Barta's bound for the Heisenberg model on a 12-site fragment of the honeycomb lattice

For 12 spins 1/2, H = Σ Sᵢ·Sⱼ over 11 bonds: 1–2, 1–3, 3–4, 4–5, 4–7, 5–8, 6–9, 8–9, 9–10, 10–12, 11–12. Bound the lowest energy E with total Sᶻ = 0, and the step from E to the lowest energy with Sᶻ = 1.

Bounds are rounded outwards (lower ones down, upper ones up) unless marked “about”. Errors and the step's range come from the printed bounds.

Rotating the sublattice {1,4,6,8,10,11} by π about z (Marshall) makes every exchange element −1/2, so E ≥ min Hψ/ψ for any ψ > 0 on the 924 configurations with 6 spins down. By Lieb–Mattis the ground state has spin (6 − 6)/2 = 0, so E is its energy. If a counts antiparallel bonds, ψ = 1 has Hψ/ψ = 2.75 − a. As a is at most 11 and averages 11×2×6×6/(12×11) = 6, −8.25 ≤ E ≤ −3.250.

Take ψ = tᵃ with t = 1.44. Exchanging an antiparallel bond's spins adds −½t^(the change in a) to the diagonal energy. The worst configuration at each a:
a | configurations | down spins of the worst | Hψ/ψ
11 | 2 | {1,4,6,8,10,11} | −2.75 − ½(2t⁻¹ + 5t⁻² + 4t⁻³) ≥ −5.320
10 | 4 | {2,3,5,7,9,11} | −2.25 − ½(t + 2t⁻¹ + 4t⁻² + 3t⁻³) ≥ −5.132
9 | 50 | {1,4,5,6,10,11} | −1.75 − ½(t² + 2 + 4t⁻¹ + 2t⁻²) ≥ −5.658
8 | 116 | {2,3,7,8,9,11} | −1.25 − ½(t² + 2t + 2 + 2t⁻¹ + t⁻²) ≥ −5.663
7 | 176 | {1,3,7,8,9,11} | −0.75 − ½(t² + 4t + 2) ≥ −5.667
6 | 218 | {1,6,7,8,9,11} | −0.25 − ½(t³ + 2t² + t + 1 + t⁻¹) ≥ −5.384
5 | 200 | {1,3,6,8,9,11} | 0.25 − ½(2t³ + t² + 2t) ≥ −5.213
4 | 104 | {3,4,6,7,9,10} | 0.75 − ½(2t³ + 2t²) ≥ −4.310
3 | 42 | {1,2,3,6,8,9} | 1.25 − ½(2t³ + t²) ≥ −2.773
2 | 10 | {4…9} | 1.75 − ½(2t³) ≥ −1.236
1 | 2 | {1…5,7} | 2.25 − ½(t²) ≥ 1.213
So E ≥ −5.667. Raising t worsens the row a = 7, and lowering it a = 9. Numerically, those values of a hold 12% and 32% of the true state's weight.

For comparison, H is the sum of the stars of 1, 2 and 3 bonds around {1,4,6,8,10,11}, with the minima −(1 + 2)/4, −(2 + 2)/4 and −(3 + 2)/4, so E ≥ −2×0.75 − 3×1 − 1.25 = −5.75.

The eigenvector certifies −4.86020 ≤ E ≤ −4.86019. Barta's and Rayleigh's bounds, each optimized, with parameters counted after symmetry and errors relative to that upper end:
  tᵃ (1 parameter): −5.659 (16%) and −4.635 (4.6%)
  a factor per bond (6 parameters): −5.236 (7.7%) and −4.753 (2.2%)
  + pairs at distance 2 (12 parameters, 0.1 s): −5.160 (6.2%) and −4.803 (1.2%)
  + all pairs (30 parameters, 0.2 s): −4.955 (2.0%) and −4.840 (0.42%)
Rayleigh's best t is about 1.710, and at its unrounded value Barta's bound is about −7.9.

With 5 spins down, such functions give [−4.895, −4.819]. So by them alone the singlet–triplet gap lies between −4.895 + 4.84 = −0.055 and −4.819 + 4.955 = 0.136, which doesn't even show its sign. That sector's eigenvector certifies [−4.82117, −4.82116], and the two eigenvectors narrow the difference to [0.03902, 0.03904].